Local energies for hard-core bosons on an open chain of five sites

The bonds ⟨ij⟩ are 1–2, 2–3, 3–4, 4–5. N bosons, at most one to a site, have H = Σ [V nᵢnⱼ − t(bᵢ†bⱼ + bⱼ†bᵢ)]. Enclose the lowest eigenvalue E₀ for
  (a) N = 2; t = 1; V = 4
  (b) N = 2; t = 1; V = −2
  (c) N = 2; t = 1; V = 2 on 1–2, 4–5 and −1 elsewhere

Bounds are rounded outwards (lower ones down, upper ones up). Percentages come from the rounded numbers as printed.

(a) No off-diagonal element is positive, so by Perron–Frobenius some ground state is nonnegative and has every symmetry. Up to the site permutation (1 5)(2 4), the amplitudes (with their weights) are ψ₁ on 11000 (2), ψ₂ on 10100 (2), ψ₃ on 10010 (2), ψ₄ on 10001 (1), ψ₅ on 01100 (2), ψ₆ on 01010 (1). The weight w counts the configurations that share an amplitude. H is symmetric for the squared norm Σ wψ², and ⟨H⟩ = Σ wψ(Hψ)/Σ wψ². On the amplitudes, H acts as
  (Hψ)₁ = 4ψ₁ − ψ₂
  (Hψ)₂ = −ψ₁ − ψ₃ − ψ₅
  (Hψ)₃ = −ψ₂ − ψ₄ − ψ₆
  (Hψ)₄ = −2ψ₃
  (Hψ)₅ = −ψ₂ + 4ψ₅ − ψ₆
  (Hψ)₆ = −2ψ₃ − 2ψ₅
The row sums are 3, −3, −3, −2, 2, −4, so E₀ ≥ −4 (Gershgorin).

For any positive ψ, the lowest level is a weighted average of the entry-by-entry ratios Hψ/ψ, as the overlap of ψ with that nonnegative ground state shows. So the least ratio is a lower bound (Barta), while ⟨H⟩ is an upper bound. ψ = (1, 2, 3, 3, 1, 3) gives Hψ = (2, −5, −8, −6, −1, −8), with ratios of about 2, −2.5, −2.67, −2, −1, −2.67. The least gives E₀ ≥ −8/3 ≥ −2.6667, and ⟨H⟩ = (4 − 20 − 48 − 18 − 2 − 24)/(2 + 8 + 18 + 9 + 2 + 9) = −9/4 = −2.25.

ψ = (2, 10, 17, 14, 5, 18) gives Hψ = (−2, −24, −42, −34, −8, −44), with ratios of about −1, −2.4, −2.47, −2.43, −1.6, −2.44. The least gives E₀ ≥ −42/17 ≥ −2.4706, and ⟨H⟩ = (−8 − 480 − 1428 − 476 − 80 − 792)/(8 + 200 + 578 + 196 + 50 + 324) = −272/113 ≤ −2.4070.

ψ = (6, 38, 69, 57, 17, 71) gives Hψ = (−14, −92, −166, −138, −41, −172), with ratios of about −2.33, −2.42, −2.41, −2.42, −2.41, −2.42. The least gives E₀ ≥ −172/71 ≥ −2.4226, and ⟨H⟩ = (−168 − 6992 − 22908 − 7866 − 1394 − 12212)/(72 + 2888 + 9522 + 3249 + 578 + 5041) = −5154/2135 ≤ −2.4140.

Hence −2.4226 ≤ E₀ ≤ −2.4140, a gap of 0.36% of the trial energy's depth below the best unsymmetrized configuration (at 0). Numerically (uncertified) E₀ ≈ −2.41407, so the lower bound has over 99% of the slack.

(b) Now
  (Hψ)₁ = −2ψ₁ − ψ₂
  (Hψ)₂ = −ψ₁ − ψ₃ − ψ₅
  (Hψ)₃ = −ψ₂ − ψ₄ − ψ₆
  (Hψ)₄ = −2ψ₃
  (Hψ)₅ = −ψ₂ − 2ψ₅ − ψ₆
  (Hψ)₆ = −2ψ₃ − 2ψ₅
The row sums are −3, −3, −3, −2, −4, −4, so E₀ ≥ −4.

ψ = (2, 3, 3, 2, 5, 5) gives Hψ = (−7, −10, −10, −6, −18, −16), with ratios of about −3.5, −3.33, −3.33, −3, −3.6, −3.2. The least gives E₀ ≥ −18/5 = −3.6, and ⟨H⟩ = (−28 − 60 − 60 − 12 − 180 − 80)/(8 + 18 + 18 + 4 + 50 + 25) = −140/41 ≤ −3.4146.

ψ = (7, 10, 9, 6, 17, 15) gives Hψ = (−24, −33, −31, −18, −59, −52), with ratios of about −3.43, −3.3, −3.44, −3, −3.47, −3.47. The least gives E₀ ≥ −59/17 ≥ −3.4706, and ⟨H⟩ = (−336 − 660 − 558 − 108 − 2006 − 780)/(98 + 200 + 162 + 36 + 578 + 225) = −4448/1299 ≤ −3.4241.

ψ = (26, 37, 34, 20, 67, 59) gives Hψ = (−89, −127, −116, −68, −230, −202), with ratios of about −3.42, −3.43, −3.41, −3.4, −3.43, −3.42. The least gives E₀ ≥ −230/67 ≥ −3.4329, and ⟨H⟩ = (−4628 − 9398 − 7888 − 1360 − 30820 − 11918)/(1352 + 2738 + 2312 + 400 + 8978 + 3481) ≤ −3.4272.

Hence −3.4329 ≤ E₀ ≤ −3.4272, a gap of 0.40% of the trial energy's depth below the best unsymmetrized configuration (at −2). Numerically E₀ ≈ −3.42727, so the lower bound has 99% of the slack.

(c) Now
  (Hψ)₁ = 2ψ₁ − ψ₂
  (Hψ)₂ = −ψ₁ − ψ₃ − ψ₅
  (Hψ)₃ = −ψ₂ − ψ₄ − ψ₆
  (Hψ)₄ = −2ψ₃
  (Hψ)₅ = −ψ₂ − ψ₅ − ψ₆
  (Hψ)₆ = −2ψ₃ − 2ψ₅
The row sums are 1, −3, −3, −2, −3, −4, so E₀ ≥ −4.

ψ = (1, 3, 4, 3, 4, 5) gives Hψ = (−1, −9, −11, −8, −12, −16), with ratios of about −1, −3, −2.75, −2.67, −3, −3.2. The least gives E₀ ≥ −16/5 = −3.2, and ⟨H⟩ = (−2 − 54 − 88 − 24 − 96 − 80)/(2 + 18 + 32 + 9 + 32 + 25) = −172/59 ≤ −2.9152.

ψ = (1, 5, 6, 4, 7, 9) gives Hψ = (−3, −14, −18, −12, −21, −26), with ratios of about −3, −2.8, −3, −3, −3, −2.89. The least gives E₀ ≥ −3, and ⟨H⟩ = (−6 − 140 − 216 − 48 − 294 − 234)/(2 + 50 + 72 + 16 + 98 + 81) = −938/319 ≤ −2.9404.

ψ = (10, 47, 59, 40, 69, 87) gives Hψ = (−27, −138, −174, −118, −203, −256), with ratios of about −2.7, −2.94, −2.95, −2.95, −2.94, −2.94. The least gives E₀ ≥ −2.95, and ⟨H⟩ = (−540 − 12972 − 20532 − 4720 − 28014 − 22272)/(200 + 4418 + 6962 + 1600 + 9522 + 7569) ≤ −2.9417.

Hence −2.95 ≤ E₀ ≤ −2.9417, a gap of 0.43% of the trial energy's depth below the best unsymmetrized configuration (at −1). Numerically E₀ ≈ −2.94186, so the lower bound has 98% of the slack.